Ground-state bootstrap of three planar rotors with nematic coupling

The angles φⱼ have period 2π, and nⱼ = −i ∂/∂φⱼ has no cut-off. H = n₁² + 2n₂² + n₃² + V, with
  V = −6 cos 2φ₁ − 6 cos 2φ₂ − 6 cos 2φ₃ − 2 cos(2φ₁ − 2φ₃) − 2 cos(2φ₂ − 2φ₃).
Bound the ground energy E₀ on both sides.

Bounds are rounded outwards (lower ones down, upper ones up). Gaps and growth factors come from the printed numbers.

The ground state is invariant under φ₃ → φ₃ + π, φ₂ → φ₂ + π, φ₁ → φ₁ + π and (φ₁, φ₂, φ₃) → (−φ₁, −φ₂, −φ₃). For an angle θ, write i[H, θ] = 2κm with [θ, m] = i, and V′ = i[m, V]. The stationarity of m sin tθ is the recursion 2κt⟨m cos tθ m⟩ = ⟨V′ sin tθ⟩ − ½κt³⟨cos tθ⟩. For instance, at t = 1:
  θ = 2φ₁: κ = 4, m = 0.5n₁, V′ = 6 sin 2φ₁ + 2 sin(2φ₁ − 2φ₃)
    ⟨m cos θ m⟩ = 0.375 − 0.25⟨cos 2φ₁⟩ + 0.125⟨cos 2φ₃⟩ − 0.375⟨cos 4φ₁⟩ − 0.125⟨cos(4φ₁ − 2φ₃)⟩
  θ = 2φ₁ − 2φ₃: κ = 8, m = 0.25n₁ − 0.25n₃, V′ = 3 sin 2φ₁ − 3 sin 2φ₃ + 2 sin(2φ₁ − 2φ₃) + sin(2φ₂ − 2φ₃)
    ⟨m cos θ m⟩ = (2 + 3⟨cos 2φ₁⟩ + 3⟨cos 2φ₃⟩ − 8⟨cos(2φ₁ − 2φ₃)⟩ + ⟨cos(2φ₁ − 2φ₂)⟩ − 3⟨cos(4φ₁ − 2φ₃)⟩ − 3⟨cos(2φ₁ − 4φ₃)⟩ − 2⟨cos(4φ₁ − 4φ₃)⟩ − ⟨cos(2φ₁ + 2φ₂ − 4φ₃)⟩)/32
  θ = 2φ₂: κ = 8, m = 0.5n₂, V′ = 6 sin 2φ₂ + 2 sin(2φ₂ − 2φ₃)
    ⟨m cos θ m⟩ = (3 − 4⟨cos 2φ₂⟩ + ⟨cos 2φ₃⟩ − 3⟨cos 4φ₂⟩ − ⟨cos(4φ₂ − 2φ₃)⟩)/16

For a real periodic F, H is the local energy ε = (H exp F)/exp F plus a positive form in the operators ∂ⱼ − ∂ⱼF. Take
  F = 0.8 cos 2φ₁ + 0.5 cos 2φ₂ + 0.8 cos 2φ₃ + 0.1 cos(2φ₁ − 2φ₃) + 0.1 cos(2φ₂ − 2φ₃)
  ∂₁F = −1.6 sin 2φ₁ − 0.2 sin(2φ₁ − 2φ₃)
  ∂₂F = −sin 2φ₂ − 0.2 sin(2φ₂ − 2φ₃)
  ∂₃F = −1.6 sin 2φ₃ + 0.2 sin(2φ₁ − 2φ₃) + 0.2 sin(2φ₂ − 2φ₃)
  ε = −3.66 − 3.12 cos 2φ₁ − 2.32 cos 2φ₂ − 3.52 cos 2φ₃ + 1.28 cos 4φ₁ − 1.2 cos(2φ₁ − 2φ₃) − 0.04 cos(2φ₁ − 2φ₂) + cos 4φ₂ − 0.8 cos(2φ₂ − 2φ₃) + 1.28 cos 4φ₃ + 0.32 cos(4φ₁ − 2φ₃) + 0.32 cos(2φ₁ − 4φ₃) + 0.4 cos(4φ₂ − 2φ₃) + 0.32 cos(2φ₂ − 4φ₃) + 0.04 cos(4φ₁ − 4φ₃) + 0.04 cos(2φ₁ + 2φ₂ − 4φ₃) + 0.06 cos(4φ₂ − 4φ₃)
A sum of squares proves ε ≥ −11.4, so E₀ ≥ −11.4.

At level L, an operator O combines products of up to L of V's exponentials, and of up to L − 1 with one nⱼ. Every state has ⟨O†O⟩ ≥ 0, and the ground state is stationary and has ⟨O†[H, O]⟩ ≥ 0 too. The least and greatest ⟨H⟩ that they allow bound E₀, by exactly checked semidefinite duals. The gap is from the lower bound to the best trial energy, relative to the energy gained from V, −E₀ ≈ 9.49.

L | operators | lower, from ⟨O†O⟩ alone | lower | upper | gap | seconds
1 | 14 | −11.06 | −10.61 | none | 0.12 | 0.1
2 | 78 | −9.65 | −9.503 | −6.47 | 0.0019 | 16

Trial states give E₀ ≤ −9.416 (a product state) and E₀ ≤ −9.485 (all |nⱼ| ≤ 13). With constraints left out at level 2:

restriction | lower | distance from the best trial energy grows by
no product of two exponentials | −9.70 | ×12
no new operator uses 2φ₁ − 2φ₃ | −9.510 | ×1.4
no new operator uses 2φ₂ | −9.61 | ×6.9

The constraints bound other means too. The last two columns are uncertified.

mean of | certified at level 2, with ⟨H⟩ ≤ the trial energy | an optimum of ⟨O†O⟩ ≥ 0 at level 1 | product state
cos(2φ₁ − 2φ₃) | [0.578, 0.597] | 0.60 | 0.55
cos(2φ₂ − 2φ₃) | [0.470, 0.504] | 0.53 | 0.45
cos 2φ₁ | [0.723, 0.744] | 0.74 | 0.73
cos 2φ₂ | [0.578, 0.620] | 0.64 | 0.60

Second-order perturbation theory gives −11.67, which is provably too low. The harmonic approximation min V + ½Σω, with min V ≈ −22 and ω ≈ 7.21, 9.09, 11.73, gives −7.985, which is provably too high.